Which of P, Q, G, T1 and T2 are needed: 10 electrons in 8 orbitals of the molecule C=NN(C)N with its C1–N2–N3–N5 dihedral at 180°

The molecule C₂H₇N₃ (SMILES C=NN(C)N, with its heavy atoms numbered from the left), turned about its N2–N3 bond so that the dihedral C1–N2–N3–N5 is 180° (from 13°). Bond lengths in Å: C1–N2 1.27; N2–N3 1.32; N3–C4 1.44. We keep 10 electrons in 8 atom-centred combinations of RHF/6-31G orbitals, and freeze the other 30. They are 1 = sp(N2→N3), 2 = sp(N3→N2), 3 = sp(N3→C4), 4 = sp(C4→N3), 5 = sp(N2), 6 = p(C1), 7 = p(N2), 8 = p(N3).

H = Σ h_pq E_pq + ½ Σ (pq|rs)(E_pq E_rs − δ_qr E_ps), where E_pq = a_p†a_q + b_p†b_q, and a and b annihilate up and down electrons. Our bounds are for this finite model, defined by these rounded integrals, with h_pq = h_qp, (pq|rs) = (qp|rs) = (rs|pq) and all others zero. Repulsion integrals under 8 were replaced by their mean field. All energies are in millihartree.
h11 = −5012, h22 = −5091, h33 = −4828, h44 = −3236, h55 = −4367, h66 = −2810, h77 = −4478, h88 = −4495, h12 = −584, h13 = −32, h14 = −64, h15 = −194, h16 = −6, h17 = −5, h18 = −7, h23 = −211, h24 = −131, h25 = 13, h26 = 4, h28 = 62, h34 = −495, h35 = 84, h36 = 9, h37 = −46, h38 = 19, h45 = −19, h46 = −7, h47 = 3, h48 = 35, h56 = 7, h57 = −4, h58 = −24, h67 = −83, h68 = 7, h78 = −93
(11|11) = 949, (11|22) = 571, (11|33) = 418, (11|44) = 274, (11|55) = 661, (11|66) = 332, (11|77) = 732, (11|88) = 415, (22|22) = 961, (22|33) = 755, (22|44) = 387, (22|55) = 394, (22|66) = 243, (22|77) = 431, (22|88) = 697, (33|33) = 973, (33|44) = 519, (33|55) = 306, (33|66) = 219, (33|77) = 336, (33|88) = 698, (44|44) = 756, (44|55) = 218, (44|66) = 196, (44|77) = 241, (44|88) = 388, (55|55) = 766, (55|66) = 314, (55|77) = 651, (55|88) = 311, (66|66) = 600, (66|77) = 350, (66|88) = 216, (77|77) = 749, (77|88) = 341, (88|88) = 726
(12|12) = 15, (15|15) = 56, (17|17) = 74, (23|23) = 70, (28|28) = 69, (34|34) = 14, (38|38) = 76, (57|57) = 71
(11|12) = 14, (11|13) = −31, (11|15) = 33, (11|18) = 18, (11|23) = 25, (11|24) = 18, (11|28) = −12, (11|35) = −8, (11|38) = 13, (11|67) = −23, (22|12) = 16, (22|15) = 33, (22|23) = 23, (22|24) = 28, (22|25) = −40, (22|28) = −12, (22|34) = −13, (22|38) = 17, (22|67) = −8, (22|68) = 8, (33|12) = −14, (33|13) = 27, (33|15) = 19, (33|23) = 14, (33|25) = −39, (33|28) = 22, (33|34) = 14, (33|35) = 11, (33|37) = −10, (33|38) = −10, (33|78) = −9, (44|13) = 14, (44|23) = 10, (44|24) = −25, (44|25) = −17, (44|28) = 13, (44|34) = 19, (44|45) = −10, (44|48) = 17, (55|12) = −9, (55|13) = −25, (55|15) = 21, (55|18) = 13, (55|23) = 9, (55|24) = 13, (55|25) = 24, (55|38) = 11, (55|67) = −17, (55|78) = −9, (66|15) = −21, (66|23) = 13, (66|67) = −9, (77|13) = −24, (77|15) = 14, (77|18) = 14, (77|23) = 18, (77|24) = 13, (77|25) = 13, (77|28) = −9, (77|38) = 11, (77|67) = −17, (77|78) = −8, (88|13) = 14, (88|15) = 22, (88|18) = −11, (88|24) = 15, (88|25) = −29, (88|28) = −29, (88|38) = −35, (88|48) = −12
(17|28) = 17, (17|57) = 33, (23|28) = 8, (23|38) = 12, (28|38) = 24, (28|57) = 8

We want the energy E of the lowest singlet to within 1.5. In which order should the standard conditions be added, and which make others redundant? The variational 2-RDM (two-electron reduced density matrix) lower bound, or bootstrap, is a semidefinite program. Its unknowns are the one- and two-body moments (expectation values), and it minimizes ⟨H⟩ under conditions that the true state meets. The moments that it finds, the minimizer, need not be those of any state. They can be taken real, and averaged over spin rotations. They obey the sum rules ⟨N⟩ = 10, ⟨E_pq N⟩ = 10⟨E_pq⟩ and ⟨S²⟩ = 0, with ⟨b_p†a_q S₊⟩ = 0 since S₊ = Σ a_p†b_p annihilates a singlet. The usual conditions are ⟨O†O⟩ ≥ 0 for every O that removes two electrons (the P condition), adds two (Q) or moves one (G), and each splits into a singlet and a triplet block by the spin of O. We start with G alone. We leave aside doublet T2, which is by far the largest block. At each step we try several further conditions, and keep the cheapest that meets the target, or else the cheapest that gains at least three quarters as much as the best.

For orbital 1, say, α1 = a1†a1, β1 = b1†b1, α1′ = 1 − α1, n1 = E11, m1 = 2 − n1, q1 = n1 − 1, S1 is its spin, and z1 and s1 project on zero and single occupation. A configuration lists the number of electrons in each orbital. The upper bound comes from a trial state, here the lowest singlet eigenvector, at −26312.229. Its main configurations, with their weights rounded down, are 11112112 19.3%, 11202112 9.6%, 20112112 7.0%, 02112112 6.9%, 11022112 4.8%, 11112202 4.1%. Numbers are computed in floating point unless they are called proved. Proved bounds are rounded outwards. Unproved energies and gains can be off by 1 in their last digit, as we round them so that they add up. Working uses the printed numbers, an expectation value given without working uses the unrounded moments, and a 0 may be a small number rounded.

Step 1. G alone gives −26344.430, which leaves a gap of 32.201. We show a few of the moments, rounded, in units of 10⁻³. We mostly pick ones that differ a lot from the trial state's, or that a test below depends on.
moment | meaning | trial state | minimizer
m5 | holes in sp(N2) | 21 | 60
q6 | excess electrons in p(C1) | 77 | 108
s7 | p(N2) singly occupied | 654 | 679
z8 | p(N3) empty | 3 | −17
S5·S8 | spin correlation of sp(N2) and p(N3) | 0 | −38
E38² | a pair from p(N3) to sp(N3→C4) | −11 | −76
E75² | a pair from sp(N2) to p(N2) | −18 | −105
Against the trial state, the minimizer changes the terms of H that move no electrons by −28.83. Among the others, it saves most on moving a pair from sp(N2) to p(N2) (−6.19), then a pair from sp(N3→N2) to sp(N3→C4) (−5.75), then a pair from sp(N2→N3) to p(N2) (−5.46).

To find the numbered tests, we scan thousands of simple inequalities at the minimizer, and pick a few that it breaks, favouring short ones with a large estimated gain.

(1) X = q6 + q7, the electrons in p(C1) and p(N2) less 2, takes integer values, so X² ≥ X.
⟨X⟩ = ⟨q6 + q7⟩ = 108 + 102 = 210
⟨X²⟩ = ⟨2 − s6 − s7 + 2 q6q7⟩ = 2000 − 715 − 679 + 2(−219) = 168
⟨½X(X − 1)⟩ = ½(168) − ½(210) = −21, which is impossible. The trial state gives 3.6.

(2) This tests the amplitude for moving a pair from p(N3) to sp(N3→C4) with the Q operators u = a8†b8† and v = a3†b3†.
⟨u†u⟩ = ⟨α8′β8′⟩ = ⟨z8⟩ = −17, which is already impossible
⟨v†v⟩ = ⟨α3′β3′⟩ = ⟨½ − ½ q3 − ½ s3⟩ = 500 − ½(171) − ½(586) = 121.5
⟨u†v⟩ = ⟨a3†b3†b8a8⟩ = ⟨½ E38²⟩ = ½(−76) = −38
For O = 5u + v, ⟨O†O⟩ = 25(−17) + 121.5 + 10(−38) = −683.5, which is impossible. The trial state gives 145.

Erdahl's T1 condition is ⟨O†O + OO†⟩ ≥ 0 for any sum O of products of three annihilators. The three-body terms cancel. T2 is like T1, but for products of a creator followed by two annihilators. Doublet or quartet limits O to that spin.
A condition's cost is its number of Lagrange multipliers: one for an equation or inequality, and r(r + 1)/2 for each spin block with r rows, which makes 6304 for P, Q and G. Its least eigenvalue is that of its matrix at the current minimizer, in the moments' units, with a row for each distinct product of operators. Its gain is the rise in the bound when we add it and solve again.
condition | cost | least eigenvalue | gain
singlet P | 666 | −76 | 6.755
triplet P | 406 | 4.1 | 0.000
singlet Q | 666 | −116 | 20.277
triplet Q | 406 | −11 | 7.412
doublet T1 | 14196 | −95 | 22.545
quartet T1 | 1596 | −9.4 | 1.440
quartet T2 | 25200 | −41 | 26.620
We keep singlet Q, and the gap falls to 11.924.

Step 2. The unit is now 10⁻⁴.
moment | meaning | trial state | minimizer
q2 | excess electrons in sp(N3→N2) | 162 | 222
S1·S2 | spin correlation of sp(N2→N3) and sp(N3→N2) | −4248 | −4293
S1·S7 | spin correlation of sp(N2→N3) and p(N2) | 127 | 223
S2·S7 | spin correlation of sp(N3→N2) and p(N2) | −137 | −229
E78 | an electron from p(N3) to p(N2) | 3629 | 3733

(3) This tests the amplitude for moving an electron from sp(N3→N2) to sp(C4→N3) with the T2 operators u = b5†a1a2, v = b1†a2a5 and w = b5†a1a4, writing (u,v) for ⟨u†v + vu†⟩.
(u,u) = ⟨α1α2β5′ + α1′α2′β5⟩ = ⟨¼ − ¼ q1 − ¼ q2 + ¼ q1q2 + ¼ q1m5 + ¼ q2m5 + ⅓ S1·S2 + ⅓ S1·S5 + ⅓ S2·S5⟩ = 2500 − ¼(−147) − ¼(222) + ¼(−4204) + ¼(51) + ¼(0) + ⅓(−4293) + ⅓(11) + ⅓(−16) ≈ 10.3
(v,v) = ⟨β1′α2α5 + β1α2′α5′⟩ = ⟨¼ − ¼ q1 + ¼ q2 − ¼ q1q2 + ¼ q1m5 − ¼ q2m5 + ⅓ S1·S2 + ⅓ S1·S5 + ⅓ S2·S5⟩ = 2500 − ¼(−147) + ¼(222) − ¼(−4204) + ¼(51) − ¼(0) + ⅓(−4293) + ⅓(11) + ⅓(−16) ≈ 2223
(w,w) = ⟨α1α4β5′ + α1′α4′β5⟩ = ⟨¼ − ¼ q1 − ¼ q4 + ¼ q1q4 + ¼ q1m5 + ¼ q4m5 + ⅓ S1·S4 + ⅓ S1·S5 + ⅓ S4·S5⟩ = 2500 − ¼(−147) − ¼(−1425) + ¼(−220) + ¼(51) + ¼(74) + ⅓(106) + ⅓(11) + ⅓(−99) ≈ 2875
(u,v) = ⟨a1†b1†b5a5⟩ = ⟨½ E15²⟩ = ½(−276) = −138
(u,w) = ⟨−a4†a2 + a4†a2α1 + a4†a2β5′⟩ = ⟨−⅓ E42 + ⅙ E42q1 + ⅓ E42m5 − ⅙ E12E41 − ⅙ E45E52⟩ = −⅓(−255) + ⅙(191) + ⅓(10) − ⅙(−339) − ⅙(5) ≈ 176
(v,w) = 0
For O = 16u + v − w, (O,O) = 256(10.3) + 2223 + 2875 + 32(−138) − 32(176) − 2(0) ≈ −2313, which is impossible. The trial state gives 2779.

(4) This tests the amplitude for moving an electron from sp(N3→N2) to sp(C4→N3) with the Q operators u = b1†b2†, v = b7†b8† and w = b1†b4†.
⟨u†u⟩ = ⟨β1′β2′⟩ = ⟨¼ − ¼ q1 − ¼ q2 + ¼ q1q2 + ⅓ S1·S2⟩ = 2500 − ¼(−147) − ¼(222) + ¼(−4204) + ⅓(−4293) = −0.75, which is already impossible
⟨v†v⟩ = ⟨β7′β8′⟩ = ⟨¼ m8 − ¼ q7m8 + ⅓ S7·S8⟩ = ¼(1747) − ¼(1088) + ⅓(−430) ≈ 21.4
⟨w†w⟩ = ⟨β1′β4′⟩ = ⟨¼ − ¼ q1 − ¼ q4 + ¼ q1q4 + ⅓ S1·S4⟩ = 2500 − ¼(−147) − ¼(−1425) + ¼(−220) + ⅓(106) ≈ 2873
⟨u†v⟩ = ⟨b1†b2†b8b7⟩ = ⟨⅙ E17E28 − ⅙ E27E18⟩ = ⅙(43) − ⅙(83) ≈ −6.7
⟨u†w⟩ = ⟨−b4†b2 + b4†b2β1⟩ = ⟨−⅓ E42 + ⅙ E42q1 − ⅙ E12E41⟩ = −⅓(−255) + ⅙(191) − ⅙(−339) ≈ 173
⟨v†w⟩ = ⟨b1†b4†b8b7⟩ = ⟨⅙ E17E48 − ⅙ E47E18⟩ = ⅙(16) − ⅙(−35) = 8.5
For O = 15u + 3v − w, ⟨O†O⟩ = 225(−0.75) + 9(21.4) + 2873 + 90(−6.7) − 30(173) − 6(8.5) ≈ −2947, which is impossible. The trial state gives 1590.

condition | cost | least eigenvalue | gain
singlet P | 666 | −135 | 0.764
triplet P | 406 | 13 | 0.000
triplet Q | 406 | −28 | 2.560
doublet T1 | 14196 | −144 | 6.482
quartet T1 | 1596 | −21 | 0.656
quartet T2 | 25200 | −88 | 8.492
We keep doublet T1, and the gap falls to 5.442.

Step 3.
moment | meaning | trial state | minimizer
q2 | excess electrons in sp(N3→N2) | 162 | 195
S1·S2 | spin correlation of sp(N2→N3) and sp(N3→N2) | −4248 | −4282
S3·S6 | spin correlation of sp(N3→C4) and p(C1) | −20 | −63
S4·S6 | spin correlation of sp(C4→N3) and p(C1) | 0 | 50
E78 | an electron from p(N3) to p(N2) | 3629 | 3679

(5) This tests the amplitude for moving an electron from sp(N3→N2) to sp(N3→C4) with the Q operators u = b1†b2†, v = b1†b3† and w = b1†b8†.
⟨u†u⟩ = ⟨β1′β2′⟩ = ⟨¼ − ¼ q1 − ¼ q2 + ¼ q1q2 + ⅓ S1·S2⟩ = 7
⟨v†v⟩ = ⟨β1′β3′⟩ = ⟨¼ − ¼ q1 − ¼ q3 + ¼ q1q3 + ⅓ S1·S3⟩ = 2139
⟨w†w⟩ = ⟨β1′β8′⟩ = ⟨¼ m8 − ¼ q1m8 + ⅓ S1·S8⟩ = 476
⟨u†v⟩ = ⟨−b3†b2 + b3†b2β1⟩ = ⟨−⅓ E32 + ⅙ E32q1 − ⅙ E12E31⟩ = −153
⟨u†w⟩ = ⟨−b2†b8 + b2†b8β1⟩ = ⟨−⅓ E28 + ⅙ E28q1 − ⅙ E18E21⟩ = 31
⟨v†w⟩ = ⟨−b3†b8 + b3†b8β1⟩ = ⟨−⅓ E38 + ⅙ E38q1 − ⅙ E18E31⟩ = 11
For O = 14u + v − w, ⟨O†O⟩ = 196(7) + 2139 + 476 + 28(−153) − 28(31) − 2(11) = −1187, which is impossible. The trial state gives 966.

condition | cost | least eigenvalue | gain
singlet P | 666 | 6.2 | 0.000
triplet P | 406 | 14 | 0.000
triplet Q | 406 | −12 | 1.237
quartet T1 | 1596 | −7.5 | 0.081
quartet T2 | 25200 | −21 | 2.931
The last addition has cut the gain of singlet P from 0.764 to 0.000. We keep quartet T2, and the gap falls to 2.511.

Step 4.
moment | meaning | trial state | minimizer
S2·S3 | spin correlation of sp(N3→N2) and sp(N3→C4) | 71 | 94
S3·S6 | spin correlation of sp(N3→C4) and p(C1) | −20 | −42
S4·S6 | spin correlation of sp(C4→N3) and p(C1) | 0 | 20
E15 | an electron from sp(N2) to sp(N2→N3) | 19 | 29
E35 | an electron from sp(N2) to sp(N3→C4) | −1189 | −1208
Against the trial state, the minimizer changes the terms of H that move no electrons by −3.66. Among the others, it saves most on moving an electron from sp(N2) to sp(N2→N3) (−0.46), then an electron from sp(N2) to sp(N3→C4) (−0.34), then a pair from p(N3) to sp(N3→C4) (−0.25).

condition | cost | least eigenvalue | gain
singlet P | 666 | −1.2 | 0.003
triplet P | 406 | 8.4 | 0.000
triplet Q | 406 | −3.1 | 0.089
quartet T1 | 1596 | −2.2 | 0.019
We keep triplet Q, and the gap falls to 2.422.

In one more step we solve with 3 conditions, but the one that we would keep narrows the gap by under 1%. We stop without it.

The bound falls short of the target.

T2′ extends T2 by letting each of its two squares add its own single annihilators, on any of the same orbitals, to O.
We are left with singlet G, triplet G, singlet Q, doublet T1, quartet T2 and triplet Q, which cost 44628 and leave 2.422. For comparison, P, Q and G leave 7.835, and all nine blocks leave 2.414. Adding all of T2′ to those, at a cost of 164856, would leave 0.254.

For the conditions that we kept, the Lagrange multipliers write H as a constant plus terms with nonnegative expectation values (a sum-of-squares certificate, too long to print). Rounding them and the trial state, checking in exact arithmetic and rounding the result outwards proves −26314.652 ≤ E ≤ −26312.229.
Evaluating the certificate in the trial state shows where the remaining gap is, rounded so as to add up: 0.659 in singlet G, 0.048 in triplet G, 0.142 in singlet Q, 0.344 in doublet T1, 1.143 in quartet T2 and 0.086 in triplet Q.